Exactly solvable pieces for the SU(3) Heisenberg model on a bond-depleted body-centred cubic lattice, J = (1, 3/4, 1/4)

SU(3) spins, each with three colours, sit on an infinite body-centred cubic lattice with 2/5 of its bonds removed. Its 3D cell has five sites (A1 to A4, B), and A2(1,0,0) is A2 shifted by (1,0,0) cells. Each cell's twelve bonds form three symmetry classes:
class 1, J₁ = 1: A1–A2, A1–A3, A2–A4, A3–A4 (making squares)
class 2, J₂ = 3/4: A1–A2(1,0,0), A1–A3(1,0,0), A2–A4(−1,0,0), A3–A4(−1,0,0) (making squares)
class 3, J₃ = 1/4: A1–B(1,0,−1), A2–B, A3–B(−1,1,−1), A4–B(1,1,0) (making four-arm stars)
H = Σ J Pᵢⱼ counts each bond once, and Pᵢⱼ swaps two sites' colours. Bound the ground-state energy per site, e.

Decimal bounds are rounded outwards (lower ones down, upper ones up). Gaps and percentages come from the printed numbers.

Let pₖ be the mean of ⟨P⟩ over class k. The classes have 4/5, 4/5 and 4/5 bonds per site, so e = (4/5)p₁ + (3/5)p₂ + (1/5)p₃. An operator inequality on a small piece, averaged over its symmetry copies, constrains p₁, p₂ and p₃ in any state. Minimizing e under such constraints gives a lower bound. A piece's sites are numbered as listed. The sum C of all swaps within a set equals Σ (column − row) over the boxes of its Young diagram, which has at most three rows, and subsets' diagrams combine by the Littlewood–Richardson rule. Diagrams are given by row lengths, in the order of the C terms.

Single bonds allow −1 ≤ p₁, p₂, p₃ ≤ 1, so e ≥ −8/5, with the optimum p = (−1, −1, −1).

Stars.
(a) On the four-arm star {A1, A2, A3, A2(1,0,0), A3(1,0,0)}, P₁₂+P₁₃+P₁₄+P₁₅ = C(1…5) − C(2…5) has minimum −2, at [2,2,1] [2,2] (C = −2, 0) and [3,1,1] [3,1] (C = 0, 2), and next −1, at [4,1] [4] (C = 5, 6). Its bonds 1–2, 1–3 (class 1) and 1–4, 1–5 (class 2) give 2p₁ + 2p₂ ≥ −2, which the last optimum's −4 violates.
(b) The four-arm star {A1, A2, A3, A2(1,0,0), B(1,0,−1)} has the levels of (a). Its bonds 1–2, 1–3 (class 1), 1–4 (class 2) and 1–5 (class 3) give 2p₁ + p₂ + p₃ ≥ −2, which the last optimum's −4 violates.
By (a) and (b), e = (1/5)(2p₁ + 2p₂) + (1/5)(2p₁ + p₂ + p₃) ≥ −2/5 − 2/5 = −4/5, now at p = (−1, 0, 0).

Complete multipartite pieces.
(c) On the square {A1, A4, A2, A3} (opposite corners first), P₁₃+P₁₄+P₂₃+P₂₄ = C(1…4) − C(3,4) − C(1,2) has minimum −2, at [2,1,1] [2] [1,1] (C = −2, 1, −1) and [2,2] [2] [2] (C = 0, 1, 1), up to swapping like groups of sites, and next 0, for example at [2,1,1] [1,1] [1,1] (C = −2, −1, −1). Its four bonds of class 1 give 4p₁ ≥ −2, which the last optimum's −4 violates.
The new optimum also rests on a piece of an earlier kind.
(d) On the five-arm star {A1, A2, A3, A2(1,0,0), A3(1,0,0), B(1,0,−1)}, P₁₂+P₁₃+P₁₄+P₁₅+P₁₆ = C(1…6) − C(2…6) has minimum −2, at [3,2,1] [3,2] (C = 0, 2) and [4,1,1] [4,1] (C = 3, 5), and next −1, for example at [2³] [2,2,1] (C = −3, −2). Its bonds 1–2, 1–3 (class 1), 1–4, 1–5 (class 2) and 1–6 (class 3) give 2p₁ + 2p₂ + p₃ ≥ −2, which the last optimum's −2 just meets.
By (a), (d) and (c), e = (1/10)(2p₁ + 2p₂) + (1/5)(2p₁ + 2p₂ + p₃) + (1/20)(4p₁) ≥ −1/5 − 2/5 − 1/10 = −7/10, now at p = (−1/2, −1/2, 0).

Trial states give upper bounds.
A group of n sites, antisymmetrized in n colours, has P = −1 inside. Between groups of n and m sites with s colours in common, ⟨P⟩ = s/(nm).
Colour {A1, A2, B} with 1,2,3, {A3, A4, A2(1,0,0)} with 1,2,3, {A1(0,0,1), A3(0,0,1), A4(0,0,1)} with 1,2,3 and {B(0,0,1)} with 1, and repeat by (2,0,0), (1,0,1) and (0,1,0). Then p₁ = (4 × (−1) + 4 × 1/3)/8 = −1/3, p₂ = (−1 + 7 × 1/3)/8 = 1/6 and p₃ = (−1 + 7 × 1/3)/8 = 1/6, so e ≤ −2/15 < −0.1333.
Random colours have e = 8/15, and the trial state gains 2/3 on that.

Each row keeps the pieces above it, except in the last column. Gaps run from the exact fractions above to the −2/15 of the trial state, relative to that gain.
pieces added | inequalities kept for these pieces (the strongest for each left side) | e ≥ | gap | e ≥ from these and single bonds
single bonds | 6 | −1.6000 | 220% | −1.6000
stars | 14 | −0.8000 | 100% | −0.8000
complete multipartite pieces | 5 | −0.7000 | 85% | −0.9000
The last column also rests on:
  4p₂ ≥ −2, from equal weights on the square {A1, A4, A2(1,0,0), A3(1,0,0)} (opposite corners first)
  for complete multipartite pieces, e = (1/5)p₃ + (1/5)(4p₁) + (3/20)(4p₂) ≥ −1/5 − 2/5 − 3/10 = −9/10
Of the inequalities kept in all rows together, 14 aren't printed above, as no bound in the table needs them.

So −0.7000 ≤ e ≤ −0.1333. The trial state leaves slack 5/3 in (a), 11/6 in (d) and 2/3 in (c). Multiplied by 1/10, 1/5 and 1/20, that is 29%, 65% and 6% of the gap of 17/30. With e ≤ −2/15, single bonds and the lettered inequalities force −0.500 ≤ p₁ ≤ 0.834; p₂ ≤ 0.778.

With unweighted pieces alone, the bound depends on the number of colours as follows:
colours | inequalities that decide | e ≥
2 | 2p₁ + 2p₂ ≥ −1 (four-arm star); 2p₁ + p₂ + p₃ ≥ −1 (four-arm star) | −2/5
3 | 2p₁ + 2p₂ ≥ −2 (four-arm star); 2p₁ + 2p₂ + p₃ ≥ −2 (five-arm star); 4p₁ ≥ −2 (square) | −7/10
4 | 4p₃ ≥ −3 (four-arm star); 4p₁ + 2p₂ ≥ −4 (complete bipartite graph of 2 + 3 sites); 4p₁ + 4p₂ ≥ −4 (complete bipartite graph of 2 + 4 sites) | −19/20
5 | p₁ ≥ −1 (bond); 2p₁ + 2p₂ + p₃ ≥ −4 (five-arm star); 4p₁ + 4p₂ ≥ −6 (complete bipartite graph of 2 + 4 sites) | −13/10
6 or 8 | p₁ ≥ −1 (bond); p₂ ≥ −1 (bond); p₃ ≥ −1 (bond) | −8/5